Consistent marginals for the spin-1 Heisenberg J₁–J₂ chain with single-ion anisotropy

Each site n ∈ ℤ has a spin Sₙ of length 1 (ħ = 1), and

H = Σₙ [Sₙ·Sₙ₊₁ + 2 Sₙ·Sₙ₊₂ + 0.5 (Sᶻₙ)²].

Bound the ground-state energy per site, e, by requiring a cluster's density matrix to look translation invariant.

Gaps and percentages come from the printed, rounded numbers, unless stated otherwise.

On S₁…S₅, sharing each term equally among its copies gives

K = (1/4) (S₁·S₂ + S₂·S₃ + S₃·S₄ + S₄·S₅) + (2/3) (S₁·S₃ + S₂·S₄ + S₃·S₅) + (1/10) [(Sᶻ₁)² + (Sᶻ₂)² + (Sᶻ₃)² + (Sᶻ₄)² + (Sᶻ₅)²],

whose translates add up to H. The lowest sectors of K begin at −3.1152 for total Sᶻ = 0 (51 states), −3.046 for ±1 (45) and −2.320 for ±2 (30). So e ≥ −3.116 (bounds are verified and rounded outwards). Averaged over translations, the true state has the same reduced density matrix (marginal) on S₁…S₄ and S₂…S₅, and minimizing ⟨K⟩ under that condition raises the bound to −2.738. To see what matters, each row below requires one more operator to have the same mean on all its copies in the cluster. Each was picked for its gain and simplicity, from up to 13 tried at that step.

operator | copies' means in the previous optimal density matrix | e ≥ | part of the full gain so far | lost if only this row is dropped (from unrounded values)
Sₙ·Sₙ₊₂ | −1.47, −1.96, −1.47 | −2.868 | 66% | 72%
(Sₙ·Sₙ₊₁)² | 1.63, 1.19, 1.19, 1.63 | −2.829 | 76% | 2%
(Sᶻₙ)² | 0.45, 0.31, 0.58, 0.31, 0.45 | −2.795 | 85% | 19%
Sₙ·Sₙ₊₁ | −0.38, −0.02, −0.02, −0.38 | −2.755 | 96% | 8%
SᶻₙSᶻₙ₊₁ | −0.20, 0.05, 0.05, −0.20 | −2.747 | 98% | 2%

The multipliers of these conditions add terms that cancel between translates. Rounded, they give the certificate

K′ = 0.17 S₁·S₂ + 0.33 S₂·S₃ + 0.33 S₃·S₄ + 0.17 S₄·S₅ + 0.99 S₁·S₃ + 0.02 S₂·S₄ + 0.99 S₃·S₅ − 0.1 (Sᶻ₁)² + 0.01 (Sᶻ₂)² + 0.68 (Sᶻ₃)² + 0.01 (Sᶻ₄)² − 0.1 (Sᶻ₅)² − 0.06 (S₁·S₂)² + 0.06 (S₂·S₃)² + 0.06 (S₃·S₄)² − 0.06 (S₄·S₅)² − 0.02 Sᶻ₁Sᶻ₂ + 0.02 Sᶻ₂Sᶻ₃ + 0.02 Sᶻ₃Sᶻ₄ − 0.02 Sᶻ₄Sᶻ₅.

The lowest sectors of K′ begin at −2.7497 for total Sᶻ = 0, −2.7503 for ±1 and −2.749 for ±2. So e ≥ −2.751. The last row's −2.747 uses the multipliers before rounding, and the full −2.738 uses all the conditions, in separate certificates.

Matrix-product states of bond dimension χ give e ≤ −2.104 (χ = 2), −2.430 (χ = 4), −2.467 (χ = 8), −2.497 (χ = 16) and −2.529 (χ = 32). The best product state found has −1.820, so the correlation energy is about 0.709. The table's three lower bounds impose no condition, equal means for the terms of H, and equal marginals. The gap from the third to −2.529 is given relative to the correlation energy.

cluster | states | no condition | terms of H | marginals | gap | time
S₁S₂S₃ | 27 | −3.783 | −3.677 | −3.677 | 162% | 0.3 s
S₁…S₄ | 81 | −3.770 | −3.677 | −3.677 | 162% | 0.05 s
S₁…S₅ | 243 | −3.116 | −2.762 | −2.738 | 29% | 0.3 s

Hence −2.738 ≤ e ≤ −2.529. The lower bound comes from the marginals on S₁…S₅, by a separate certificate that is not printed. On S₁…S₅, operators outside H close 10% of the gap left at −2.762.

uncertified mean | optimum on 5 spins | trial state
Sₙ·Sₙ₊₁ | −0.112 | −0.108
Sₙ·Sₙ₊₂ | −1.463 | −1.363
(Sᶻₙ)² | 0.601 | 0.609
(Sₙ·Sₙ₊₁)² | 1.377 | 1.384
SᶻₙSᶻₙ₊₁ | −0.039 | −0.035

The optimum has entropy 3.34 bits on S₁…S₅ but 3.65 on S₁…S₄, a drop that no translation-invariant state can have.

With coefficient g on O = (Sᶻₙ)², equal marginals within S₁…S₅ and freshly optimized trial states with χ ≤ 16 give:

g | e ≥ | e ≤ | product state | gap | ⟨O⟩ at the optimum | in the trial state
0.25 | −2.892 | −2.650 | −1.939 | 34% | 0.636 | 0.634
0.5 | −2.738 | −2.497 | −1.820 | 36% | 0.601 | 0.590
0.75 | −2.592 | −2.353 | −1.705 | 37% | 0.561 | 0.562
1 | −2.458 | −2.216 | −1.593 | 39% | 0.512 | 0.534
1.5 | −2.226 | −1.962 | −1.381 | 45% | 0.435 | 0.481